Two qubits with antisymmetric exchange, and one mode with transverse coupling

With Pauli matrices X, Y, Z and an untruncated oscillator a, in units of a's quantum,
H = 0.5Z₁ + Z₂ + 0.25(X₁Z₂ − Z₁X₂) + a†a + (X₁ + X₂)(a + a†).
Bound the ground energy E from below, by sums of squares and by constraints on the ground state's moments.

Bounds are rounded outwards (lower ones down, upper ones up). Gaps and percentages come from the printed numbers, unless stated otherwise.

H is real. A Ritz state with up to 20 quanta gives E ≤ −4.2147711, which is S ≈ 2.62 below the uncoupled level at −1.590. Dropping the square A†A with A = X₁ + X₂ + a leaves −2 + 0.5Z₁ + Z₂ − 2X₁X₂ + 0.25(X₁Z₂ − Z₁X₂), so E ≥ −4.5549, a gap of 0.13 S.

Any other squares A†A may be dropped too, if what remains acts on the qubits alone. Letting A combine a, a† and qubit operators of the same symmetry gives −4.2509, closing 89% of that gap. Further terms in A, the best pair first, with the runners-up in brackets:
X₁X₂a and X₁X₂a†: −4.2196, 99% closed (in their place, the pair with Z₁a would reach about −4.2348 and that with Z₁Z₂a −4.2359).
iY₂a and iY₂a†: −4.2167, 99% closed (in their place, the pair with X₁Z₂a would reach about −4.2167 and that with iY₁a −4.2174).

Pruned and rounded, such a certificate is H = R + Σ Qᵢⱼvᵢ†vⱼ, with Q positive semidefinite and given by its lower triangle:
v = (X₁, iY₁, X₂, iY₂, iY₁X₂, a, a†, X₁X₂a, X₁X₂a†),
Q = [0.915; −0.104, 0.015; 0.932, −0.123, 1.239; −0.31, 0.042, −0.369, 0.127; 0.036, −0.005, 0.043, −0.015, 0.003; 0.501, −0.056, 0.5, −0.168, 0.019, 0.276; 0.412, −0.056, 0.493, −0.168, 0.019, 0.224, 0.226; 0.419, −0.056, 0.579, −0.167, 0.019, 0.224, 0.224, 0.275; −0.412, 0.056, −0.492, 0.167, −0.019, −0.224, −0.224, −0.224, 0.223].
Expanding reproduces H's terms with oscillators, for example:
X₁a: 0.501 + 0.412 + 0.579 − 0.492 = 1
X₂a: 0.419 − 0.412 + 0.5 + 0.493 = 1
a†a: 0.276 + 0.226 + 0.275 + 0.223 = 1
iY₁a: 0.056 − 0.056 = 0
Z₁a: −0.019 + 0.019 = 0
iY₂a: 0.168 − 0.168 = 0
X₁Z₂a: 0.167 − 0.167 = 0
iY₁X₂a: −0.019 + 0.019 = 0
Z₁X₂a: 0.056 − 0.056 = 0
a²: 0.224 − 0.224 = 0
What remains is R = −2.748 + 0.292Z₁ + 0.01X₂ + 0.262Z₂ − 1.416X₁X₂ + 0.25X₁Z₂ − 0.084Y₁Y₂ − 0.178Z₁X₂, whose lowest eigenvalue gives E ≥ −4.251. This short version closes 89% of the first gap.

Allowing every A that is linear in the oscillator is the same as minimizing ⟨H⟩ over moments of degree 2 with all ⟨A†A⟩ ≥ 0, and gives −4.21517. An eigenstate also has ⟨[H, O]⟩ = 0, which that optimum violates. Of the most violated cases, these four gain most, with shares from unrounded bounds:
[H, Z₂a] = −iY₂ − X₁Z₂ − Z₂a + 0.5iZ₁Y₂a − 2i(Y₂a² + Y₂a†a) has the mean 0.010. Imposed alone, it closes 3.2% of what is left.
[H, Z₁a] = −iY₁ − Z₁X₂ − Z₁a − 0.5iY₁Z₂a − 2i(Y₁a² + Y₁a†a) has the mean 0.0076. Imposed alone, it closes 1.7% of what is left.
[H, X₂a²] = −2a − 2X₁X₂a − 2X₂a² + 2iY₂a² + 0.5iX₁Y₂a² has the mean −0.014. Imposed alone, it closes 1.6% of what is left.
[H, X₁X₂a²] = −2(X₁a + X₂a) − 0.5i(Y₁a² − Y₂a²) − 2X₁X₂a² + 2iX₁Y₂a² + iY₁X₂a² has the mean −0.014. Imposed alone, it closes 1.6% of what is left.
A ground state has ⟨O†[H, O]⟩ ≥ 0 as well, since O cannot lower its energy. One case limits the fourth moment:
O = a²: ⟨2(X₁a†²a + X₂a†²a) + 2a†²a²⟩ ≤ 0.

In the table O runs over the products whose commutator fits the degree, and ⟨Oᵢ†[H, Oⱼ]⟩ is a positive matrix. A row keeps the bound from a subset of its constraints if that came out higher.
constraints | moments | lower bound | gap/S | time
degree 2: squares | 51 | −4.21517 | 1.5e-4 | 10 ms
and [H, O] | 51 | −4.2147779 | 2.6e-6 | 10 ms
and O†[H, O] | 51 | −4.2147770 | 2.3e-6 | 40 ms
degree 4: squares alone | 125 | −4.21517 | 1.5e-4 | 40 ms
and O†[H, O] for O = a² | 125 | −4.21492 | 5.7e-5 | 30 ms
and [H, O] | 125 | −4.2147750 | 1.5e-6 | 40 ms
and O†[H, O] | 125 | −4.2147750* | 1.5e-6 | 0.2 s
*Proved, but the solver was too inaccurate to tell whether these constraints give more.
Squares of degree 4 alone gain nothing, as their quartic terms cannot cancel. The solver's residuals are bounded with the ground state's ‖aᵏψ‖ ≤ 2ᵏ, which follows from taking those powers for O. Maximizing ⟨H⟩ under the last row's constraints gives E ≤ −4.149 with no trial state.

With ⟨H⟩ held below the Ritz bound, the sixth row encloses these moments of the equal mixture of ground states:
moment | first row's optimum (uncertified) | proved
⟨Z₁⟩ | −0.074 | [−0.0713, −0.0710]
⟨Z₂⟩ | −0.325 | [−0.3254, −0.3252]
⟨X₁Z₂⟩ | −0.320 | [−0.3236, −0.3232]
⟨Z₁X₂⟩ | −0.060 | [−0.0627, −0.0625]
⟨X₁a⟩ | −1.933 | [−1.9343, −1.9340]
⟨X₂a⟩ | −1.840 | [−1.8410, −1.8406]
⟨a²⟩ | 3.773 | [3.7747, 3.7753]
⟨a†a⟩ | 3.758 | [3.7607, 3.7617]